A wire network of nine cells at flux 1/2 per square

· 1 · ·
2 3 4 ·
5 6 7 8
9 · · ·

Equal digits mark the unit squares of one cell, and thin wires follow the cells' outlines. With f = 1/2 flux quanta per square, bound the lowest eigenvalue λ of (−i d/ds − a)², where a is the vector potential along a wire and junctions are Kirchhoff. In a superconductor, λ sets the Little–Parks shift of Tc.

Bounds are rounded outwards (lower ones down, upper ones up). Percentages come from the printed bounds.

From the picture's lower left corner, the junctions are at A(1, 3), B(2, 3), C(0, 2), D(1, 2), E(2, 2), F(3, 2), G(0, 1), H(1, 1), I(2, 1), J(3, 1). A ring of length P whose flux is δ from an integer costs at least (2πδ/P)². Share out each wire's kinetic energy among rings:

cells enclosed | wires | P | flux | level | share | share×level ≥
1 | AB AB′ | 4 | 1/2 | π²/16 | 1/2 | 0.308
2 | AC AD CD | 4 | 1/2 | π²/16 | 1/2 | 0.308
3 | AB AD BE DE | 4 | 1/2 | π²/16 | 1/2 | 0.308
4 | BE BF EF | 4 | 1/2 | π²/16 | 1/2 | 0.308
5 | CD CG DH GH | 4 | 1/2 | π²/16 | 1/2 | 0.308
6 | DE DH EI HI | 4 | 1/2 | π²/16 | 1/2 | 0.308
7 | EF EI FJ IJ | 4 | 1/2 | π²/16 | 1/2 | 0.308
8 | FJ FJ′ | 4 | 1/2 | π²/16 | 1/2 | 0.308
9 | GH GH′ | 4 | 1/2 | π²/16 | 1/2 | 0.308
1, 2, 3, 4, 5, 6, 7, 8, 9 | AB′ AC BF CG FJ′ GH′ HI IJ | 16 | 9/2 | π²/256 | 1/2 | 0.019

No wire's shares may exceed 1 in all, and each wire collects share×level from every ring through it. The phase θ is for later.

wire | cells beside it | ℓ | θ = 2πf∫x dy | share used | cost per probability
AB | 1, 3 | 1 | 0 | 1 | 0.308 + 0.308 = 0.616
AB′ | 1 | 3 | −π | 1 | 0.308 + 0.019 = 0.327
AC | 2 | 2 | 0 | 1 | 0.308 + 0.019 = 0.327
AD | 2, 3 | 1 | −π | 1 | 0.308 + 0.308 = 0.616
BE | 3, 4 | 1 | −2π | 1 | 0.308 + 0.308 = 0.616
BF | 4 | 2 | −3π | 1 | 0.308 + 0.019 = 0.327
CD | 2, 5 | 1 | 0 | 1 | 0.308 + 0.308 = 0.616
CG | 5 | 1 | 0 | 1 | 0.308 + 0.019 = 0.327
DE | 3, 6 | 1 | 0 | 1 | 0.308 + 0.308 = 0.616
DH | 5, 6 | 1 | −π | 1 | 0.308 + 0.308 = 0.616
EF | 4, 7 | 1 | 0 | 1 | 0.308 + 0.308 = 0.616
EI | 6, 7 | 1 | −2π | 1 | 0.308 + 0.308 = 0.616
FJ | 7, 8 | 1 | −3π | 1 | 0.308 + 0.308 = 0.616
FJ′ | 8 | 3 | −4π | 1 | 0.308 + 0.019 = 0.327
GH | 5, 9 | 1 | 0 | 1 | 0.308 + 0.308 = 0.616
GH′ | 9 | 3 | π | 1 | 0.308 + 0.019 = 0.327
HI | 6 | 1 | 0 | 1 | 0.308 + 0.019 = 0.327
IJ | 7 | 1 | 0 | 1 | 0.308 + 0.019 = 0.327

The cheapest wire bounds the whole, so λ ≥ 0.327, set by AB′, AC, BF, CG, FJ′, GH′, HI and IJ. From above, London's trial state has constant modulus. If its phase winds (0, 0, 1, 0, 1, 0, 1, 0, 0) times around the cells, its loop currents 2πj obey Kirchhoff's equations, with lengths as resistances and winding − flux as the source:

4j₁ − j₃ = −1/2
4j₂ − j₃ − j₅ = −1/2
−j₁ − j₂ + 4j₃ − j₄ − j₆ = 1 − 1/2
−j₃ + 4j₄ − j₇ = −1/2
−j₂ + 4j₅ − j₆ − j₉ = 1 − 1/2
−j₃ − j₅ + 4j₆ − j₇ = −1/2
−j₄ − j₆ + 4j₇ − j₈ = 1 − 1/2
−j₇ + 4j₈ = −1/2
−j₅ + 4j₉ = −1/2

Thus j = (−33, −30, 4, −30, 12, −27, 12, −31, −31)/272, and Σj×(right side) = 105/272. Times 4π², over the total length 26, this gives λ ≤ 0.5862. The windings (0, 1, 0, 1, 0, 1, 0, 1, 1) give the next-lowest value, 0.6309.

Solving on each wire gives an exact count. The levels below k² number Σ⌊kℓ/π⌋ plus the negative pivots of the Hermitian matrix with diagonal Σ cot kℓ and off-diagonals −Σexp(iθ)/sin kℓ.

Here every kℓ is below π, so only the pivots count.

k | pivots, A to J | count
0.7275 | 1.66, 1.61, 1.73, 2.91, 2.48, 0.870, 0.105, 1.59, 1.38, 0.0011 | 0
0.7276 | 1.66, 1.61, 1.73, 2.90, 2.48, 0.868, 0.104, 1.58, 1.37, −0.0039 | 1

The count gives 0.52925 ≤ λ ≤ 0.52941. The rings reach 62% of that upper bound, and London's exceeds it by 11%.

The three methods at this and other fields:

flux f | rings' bound, best shares | λ | London's bound | windings
1/20 | 0.0138 | 0.0222 to 0.0223 | 0.0224 | (0, 0, 0, 0, 0, 0, 0, 0, 0)
1/10 | 0.0526 | 0.0877 to 0.0878 | 0.0896 | (0, 0, 0, 0, 0, 0, 0, 0, 0)
1/5 | 0.110 | 0.240 to 0.241 | 0.341 | (0, 0, 1, 0, 0, 0, 0, 0, 0)
3/10 | 0.154 | 0.364 to 0.365 | 0.505 | (0, 0, 1, 0, 0, 0, 1, 0, 0)
2/5 | 0.209 | 0.432 to 0.433 | 0.504 | (0, 0, 1, 0, 1, 0, 1, 0, 0)
1/2 | 0.327 | 0.52925 to 0.52941 | 0.587 | (0, 0, 1, 0, 1, 0, 1, 0, 0)